A quantum dot of 24 unit cubes in three layers

Layer 1:
A · · ·
B C D E
F G H I

Layer 2:
· · · ·
J K L M
N O P Q

Layer 3:
· · · ·
R S T ·
U V W X

Layers are stacked along z, with x to the right and y up the page. Bound the lowest eigenvalue λ of the continuum −∇² in the union of A to X, with ψ = 0 on its surface. Which shared faces matter most to the lower bound?

Bounds are rounded outwards (lower ones down, upper ones up). Gaps and losses come from the printed bounds.

Enlarging the dot lowers λ, so the enclosing 4×3×3 box gives λ ≥ π²(1/16 + 1/9 + 1/9) ≥ 2.810. The ball of the same volume 24, with a radius just under 1.7895, lies lower too (Faber–Krahn), so λ ≥ π²/1.7895² ≥ 3.082. Along a wall-to-wall chord of length ℓ, the kinetic energy is at least π²/ℓ² per unit probability. Summed over the axis-parallel chords through a point, 1/ℓ² is 1/16 + 1/9 + 1/9 = 41/144 in B and F; 1/16 + 1/9 + 1/4 = 61/144 in C, D, G, H, I, J, K, L, N, O, P, Q, U, V and W; 1/9 + 1/9 + 1/4 = 17/36 in R, S and T; 1/16 + 1/4 + 1/4 = 9/16 in E and M; 1/16 + 1/9 + 1 = 169/144 in X; 1/9 + 1 + 1 = 19/9 in A. So λ ≥ 41π²/144 ≥ 2.810.

A plane section, which costs at least its own lowest level (certified separately), can replace two of the chords. Each cube then pays for its section and for the chord normal to it.

normal | sections and their lower bounds | a cheapest cube | λ ≥
x | ABFJNRU 3.47; CGKOSV, DHLPTW 3.56; EIMQX 4.69 | B: 3.47 + π²/16 | 4.08
y | FGHINOPQUVWX 1.71; BCDEJKLMRST 1.94; A 19.73 | F: 1.71 + π²/9 | 2.80
z | ABCDEFGHI 3.04; JKLMNOPQ 3.08; RSTUVWX 3.49 | B: 3.04 + π²/9 | 4.13

The inscribed 3×2×3 box BCDFGHJKLNOPRSTUVW gives λ ≤ 17π²/36 ≤ 4.661. A better trial state mixes the normalized ground states of two boxes, each extended by zero: u₁ on BCDFGHJKLNOPRSTUVW (3×2×3, level 4.661) and u₂ on BCDEFGHIJKLMNOPQ (4×2×2, level 5.552). Where they overlap, (∫uᵢuⱼ, ∫∇uᵢ·∇uⱼ) is (0.722, 3.02) for u₁u₂. These are rounded to the safe side, and ψ = 10u₁ + 3u₂ has ∫ψ² ≥ 152.32 and ∫|∇ψ|² ≤ 697.268, so λ ≤ 4.578.

Hersch's method gives each shared face its own number p, and adds p∫ψ² over that face to the energy on one side and −p∫ψ² on the other, which changes nothing in total. Each cube then separates into intervals with these Robin coefficients at their ends (∞ at walls), and λ is at least the lowest cube's level. The table gives each interval's two coefficients and its ground state, with rounded constants and coordinates measured within the cube, and adds up the exact levels, each rounded down.

cube | x ends: ground state | y | z | level ≥
A | (∞, ∞): sin(πx) | (−3.93, ∞): sinh(3.93(1−y)) | (∞, ∞): sin(πz) | 9.869 − 15.421 + 9.869 = 4.317
B | (∞, −0.55): sin(1.11x) | (−0.01, 3.93): sin(1.25(1−y) + 0.31) | (∞, −0.44): sin(1.23z) | 1.234 + 1.572 + 1.503 = 4.309
C | (0.55, 0.1): cos(0.758x − 0.63) | (0.02, ∞): sin(1.58(1−y)) | (∞, −0.55): sin(1.11z) | 0.575 + 2.507 + 1.234 = 4.316
D | (−0.1, 0.81): cos(0.711x + 0.14) | (0, ∞): cos(πy/2) | (∞, −0.51): sin(1.15z) | 0.505 + 2.467 + 1.333 = 4.305
E | (−0.81, ∞): sin(0.741(1−x)) | (0.06, ∞): sin(1.61(1−y)) | (∞, −0.57): sin(1.09z) | 0.548 + 2.585 + 1.184 = 4.317
F | (∞, −0.74): sin(0.861x) | (∞, 0.01): sin(1.58y) | (∞, −0.61): sin(1.04z) | 0.740 + 2.487 + 1.082 = 4.309
G | (0.74, 0.11): cos(0.847x − 0.72) | (∞, −0.02): sin(1.56y) | (∞, −0.58): sin(1.08z) | 0.717 + 2.427 + 1.159 = 4.303
H | (−0.11, 0.87): cos(0.725x + 0.15) | (∞, 0): sin(πy/2) | (∞, −0.52): sin(1.14z) | 0.526 + 2.467 + 1.309 = 4.302
I | (−0.87, ∞): sin(0.616(1−x)) | (∞, −0.06): sin(1.53y) | (∞, −0.41): sin(1.26z) | 0.380 + 2.345 + 1.575 = 4.300
J | (∞, −0.71): sin(0.906x) | (0.03, ∞): sin(1.59(1−y)) | (0.44, 0.61): cos(0.979z − 0.42) | 0.821 + 2.527 + 0.959 = 4.307
K | (0.71, 0.16): cos(0.868x − 0.69) | (0.01, ∞): sin(1.58(1−y)) | (0.55, 0.62): cos(1.03z − 0.49) | 0.753 + 2.487 + 1.063 = 4.303
L | (−0.16, 1.31): sin(0.819(1−x) + 0.56) | (−0.05, ∞): sin(1.54(1−y)) | (0.51, 0.95): cos(1.13z − 0.43) | 0.670 + 2.366 + 1.268 = 4.304
M | (−1.31, ∞): sinh(0.995(1−x)) | (−0.31, ∞): sin(1.34(1−y)) | (0.57, ∞): sin(1.87(1−z)) | −0.990 + 1.806 + 3.486 = 4.302
N | (∞, −0.72): sin(0.891x) | (∞, −0.03): sin(1.55y) | (0.61, 0.62): cos(1.06z − 0.52) | 0.794 + 2.407 + 1.113 = 4.314
O | (0.72, 0.16): cos(0.872x − 0.69) | (∞, −0.01): sin(1.56y) | (0.58, 0.63): cos(1.05z − 0.51) | 0.760 + 2.447 + 1.096 = 4.303
P | (−0.16, 1.09): cos(0.756x + 0.21) | (∞, 0.05): sin(1.60y) | (0.52, 0.79): cos(1.08z − 0.45) | 0.571 + 2.566 + 1.166 = 4.303
Q | (−1.09, ∞): sinh(0.524(1−x)) | (∞, 0.31): sin(1.75y) | (0.41, 1.62): cos(1.24z − 0.32) | −0.275 + 3.050 + 1.532 = 4.307
R | (∞, −0.72): sin(0.891x) | (−0.02, ∞): sin(1.56(1−y)) | (−0.61, ∞): sin(1.04(1−z)) | 0.794 + 2.427 + 1.082 = 4.303
S | (0.72, 0.14): cos(0.859x − 0.70) | (0.02, ∞): sin(1.58(1−y)) | (−0.62, ∞): sin(1.03(1−z)) | 0.738 + 2.507 + 1.057 = 4.302
T | (−0.14, ∞): sin(1.48(1−x)) | (−0.23, ∞): sin(1.41(1−y)) | (−0.95, ∞): sin(0.385(1−z)) | 2.179 + 1.985 + 0.148 = 4.312
U | (∞, −0.74): sin(0.861x) | (∞, 0.02): sin(1.58y) | (−0.62, ∞): sin(1.03(1−z)) | 0.740 + 2.507 + 1.057 = 4.304
V | (0.74, 0.23): cos(0.921x − 0.68) | (∞, −0.02): sin(1.56y) | (−0.63, ∞): sin(1.02(1−z)) | 0.848 + 2.427 + 1.031 = 4.306
W | (−0.23, 1.95): sin(0.890(1−x) + 0.43) | (∞, 0.23): sin(1.70y) | (−0.79, ∞): sin(0.777(1−z)) | 0.791 + 2.906 + 0.604 = 4.301
X | (−1.95, ∞): sinh(1.86(1−x)) | (∞, ∞): sin(πy) | (−1.62, ∞): sinh(1.45(1−z)) | −3.450 + 9.869 − 2.107 = 4.312

Hence λ ≥ 4.300, set by I, which beats the planes' 4.13. Subdividing tightens this. Each row below uses the optimal p on its grid for the lower bound, and Rayleigh–Ritz with piecewise triquadratic functions for the upper one. Graded parts grow as 1:3:5 from both ends.

parts per side | numbers p | functions | lower | upper | gap/upper | time
1 | 44 | 99 | 4.306 | 4.400 | 2.1% | 10 ms
2 equal | 464 | 1127 | 4.328 | 4.370 | 0.96% | 60 ms
4 equal | 4160 | 10575 | 4.344 | 4.365 | 0.48% | 1.5 s
4 graded | 4160 | 10575 | 4.349 | 4.364 | 0.34% | 2.1 s
6 graded | 14544 | 37559 | 4.3552 | 4.3621 | 0.16% | 24 s

The undivided cubes give 4.306 with optimal p. Here one face at a time is held at p = 0, a plain Neumann cut, and the others are re-optimized.

face | size of its best p | λ ≥ | loss
L–M | 1.31 | 4.234 | 0.072
P–Q | 1.09 | 4.245 | 0.061
L–T | 0.95 | 4.246 | 0.060
P–W | 0.79 | 4.256 | 0.050
N–O | 0.72 | 4.257 | 0.049
J–K | 0.71 | 4.258 | 0.048
O–V | 0.63 | 4.261 | 0.045
K–S | 0.61 | 4.263 | 0.043
G–O | 0.58 | 4.266 | 0.040
C–K | 0.56 | 4.268 | 0.038
W–X | 1.94 | 4.278 | 0.028
A–B | 3.93 | 4.278 | 0.028
H–P | 0.52 | 4.279 | 0.027
D–L | 0.51 | 4.280 | 0.026

No other face costs more than the last row. The largest p, 3.93 at A–B, isn't the most needed: its two cubes hold 1.4% of the best trial state, and those of L–M hold 11%.